Ranking six arrangements of two electrons on charges 1, 1, 3/2, 1 and 1 at R = 2 bohr

Two electrons (three for doublets and quartets) move in the continuum around fixed charges Z = 3/2, 1, 1, 1 and 1. In atomic units Ĥ is the sum of h = −∇²/2 − ΣZ/r for each electron and the Coulomb energies among the electrons and among the centres. With R = 2, the shapes are:
(a) X(1) and X(2) are the poles of a trigonal bipyramid with every edge R, and X(3), X(4) and X(5) go round its equator, with charges (1, 1, 3/2, 1, 1) (C2v, with X(1) at (0, 1.63, −0.10))
(b) X(1) and X(2) are the poles of a trigonal bipyramid with every edge R, and X(3), X(4) and X(5) go round its equator, with charges (3/2, 1, 1, 1, 1) (C3v)
(c) X(2), X(3), X(4) and X(5) go round a square, at a distance R from X(1) at its centre, with charges (1, 3/2, 1, 1, 1) (C2v, in the yz plane)
(d) X(2), X(3), X(4) and X(5) go round a square, at a distance R from X(1) at its centre, with charges (3/2, 1, 1, 1, 1) (D4h, in the xy plane, with X(2) at (2.00, 0, 0))
(e) X(2), X(3), X(4) and X(5) form a regular tetrahedron, at a distance R from X(1) at its centre, with charges (1, 3/2, 1, 1, 1) (C3v)
(f) X(2), X(3), X(4) and X(5) form a regular tetrahedron, at a distance R from X(1) at its centre, with charges (3/2, 1, 1, 1, 1) (Td)
How are their lowest singlets, triplets, doublets and quartets ordered?

Bounds are rounded outwards (lower ones down, upper ones up). Widths come from the printed bounds.

Each shape's own Coulomb energy, and certified bounds on its lowest one-electron levels, are:

shape | centres' energy | lower bounds on the levels of h
(a) | 5·1/2 + 4·(3/2)/2 + 1/3.266 ≈ 5.806 | 1a₁ −3.341, 2a₁ −2.570, 1b₂ −2.433
(b) | 6·1/2 + 3·(3/2)/2 + (3/2)/3.266 ≈ 5.709 | 1a₁ −3.2410, 2a₁ −2.6471, 1e −2.2892
(c) | 3·1/2 + (3/2)/2 + 2·1/2.828 + 2·(3/2)/2.828 + 1/4 + (3/2)/4 ≈ 4.643 | 1a₁ −2.8177, 2a₁ −2.3914, 1b₂ −2.1107
(d) | 4·(3/2)/2 + 4·1/2.828 + 2·1/4 ≈ 4.914 | 1a₁g −3.1331, 1eu −2.2014, 2a₁g −1.9196
(e) | 3·1/2 + (3/2)/2 + 3·1/3.266 + 3·(3/2)/3.266 ≈ 4.546 | 1a₁ −2.7915, 2a₁ −2.3644, 1e −2.0014
(f) | 4·(3/2)/2 + 6·1/3.266 ≈ 4.837 | 1a₁ −3.1257, 1t₂ −2.1079, 2a₁ −1.8620

The electrons' repulsion is positive, so filling those levels gives a lower bound, called bare. Bazley's bound restores part of the repulsion, by the Cauchy–Schwarz inequality 1/r₁₂ ≥ (Q r₁₂ Q)⁻¹ on a set Q of orbital pairs. Correlated Gaussians give the upper bound. If that lies below Bazley's bound ρ on the next level of the same symmetry (or a later one, if several are treated together), their residual, weighted by the inverse kinetic energy, gives a third lower bound (Temple and Lehmann). The lowest singlet has no node and so is totally symmetric, while for other spins the lower bounds are taken over every symmetry and Gaussians are tried in the likeliest. The leading configurations' weights are uncertified. Energies below include the centres' own, unrounded. Each enclosure's width is divided by the difference between the table's highest and lowest upper bounds, and braces group overlapping enclosures.

singlet | lowest found | bare | Bazley | best enclosure | width
(a) | ¹A₁ (1a₁)² 94% | −0.876 | −0.178 | [−0.149542, −0.149314] | 0.047%
(b) | ¹A₁ (1a₁)² 95% | −0.773 | −0.129 | [−0.104593, −0.104314] | 0.058%
(c) | ¹A₁ (1a₁)² 91% | −0.993 | −0.405 | [−0.383777, −0.383573] | 0.042%
(d) | ¹A₁g (1a₁g)² 92% | −1.352 | −0.580 | [−0.5349135, −0.5348922] | 0.0044%
(e) | ¹A₁ (1a₁)² 92% | −1.037 | −0.452 | [−0.4267601, −0.4267083] | 0.011%
(f) | ¹A₁ (1a₁)² 92% | −1.415 | −0.624 | [−0.588488, −0.588370] | 0.024%

So (f) < (d) < (e) < (c) < (a) < (b), with (f) the lowest of these by at least 0.0534565. Of 15 comparisons with the upper bounds, the bare bounds settle 0, Bazley's 15 and the best 15. Without the centres' energy the order is (a) < (b) < (d) < (f) < (c) < (e).

triplet | lowest found | bare | Bazley | best enclosure | width
(a) | ³A₁ 1a₁ 2a₁ 99% | −0.105 | 0.389 | [0.399679, 0.400154] | 0.081%
(b) | ³A₁ 1a₁ 2a₁ 98% | −0.179 | 0.269 | [0.279132, 0.279388] | 0.043%
(c) | ³A₁ 1a₁ 2a₁ 98% | −0.567 | −0.160 | [−0.153012, −0.152865] | 0.025%
(d) | ³Eu 1a₁g 1eu 98% | −0.421 | 0.034 | [0.044470, 0.044579] | 0.018%
(e) | ³A₁ 1a₁ 2a₁ 98% | −0.610 | −0.201 | [−0.189611, −0.189373] | 0.040%
(f) | ³T₂ 1a₁ 1t₂ 98% | −0.397 | 0.063 | [0.069524, 0.069638] | 0.019%

So (e) < (c) < (d) < (f) < (b) < (a), with (e) the lowest of these by at least 0.036361. Of 15 comparisons with the upper bounds, the bare bounds settle 3, Bazley's 15 and the best 15. Without the centres' energy the order is (b) < (a) < (d) < (c) < (f) < (e).

doublet | lowest found | bare | Bazley | best enclosure | width
(a) | ²A₁ | −3.446 | −1.669 | [−1.669, −1.611] | 24%
(b) | ²A₁ | −3.420 | −1.777 | [−1.7498, −1.7211] | 12%
(c) | ²A₁ | −3.385 | −1.883 | [−1.8797, −1.8419] | 16%
(d) | ²Eu | −3.554 | −1.873 | [−1.8329, −1.8149] | 7.5%
(e) | ²A₁ | −3.402 | −1.902 | [−1.8918, −1.8495] | 18%
(f) | ²T₂ | −3.523 | −1.826 | [−1.826, −1.7825] | 18%

So {(e), (c)} < {(d), (f)} < (b) < (a). Of 15 comparisons with the upper bounds, the bare bounds settle 0, Bazley's 11 and the best 13. Without the centres' energy the order is {(a), (b)} < (d) < (f) < (c) < (e).

quartet | lowest found | bare | Bazley | best enclosure | width
(a) | ⁴B₂ | −2.538 | −1.140 | [−1.140, −1.1116] | 6.9%
(b) | ⁴E | −2.469 | −1.114 | [−1.1067, −1.0859] | 5.1%
(c) | ⁴B₂ | −2.678 | −1.512 | [−1.50347, −1.49614] | 1.8%
(d) | ⁴A₂g | −2.622 | −1.349 | [−1.33661, −1.32836] | 2.0%
(e) | ⁴E | −2.611 | −1.474 | [−1.4631, −1.4492] | 3.4%
(f) | ⁴T₁ | −2.505 | −1.246 | [−1.246, −1.2332] | 3.1%

So (c) < (e) < (d) < (f) < (a) < (b), with (c) the lowest of these by at least 0.03304. Of 15 comparisons with the upper bounds, the bare bounds settle 0, Bazley's 14 and the best 15. Without the centres' energy the order is (a) < (b) < (d) < (c) < (f) < (e).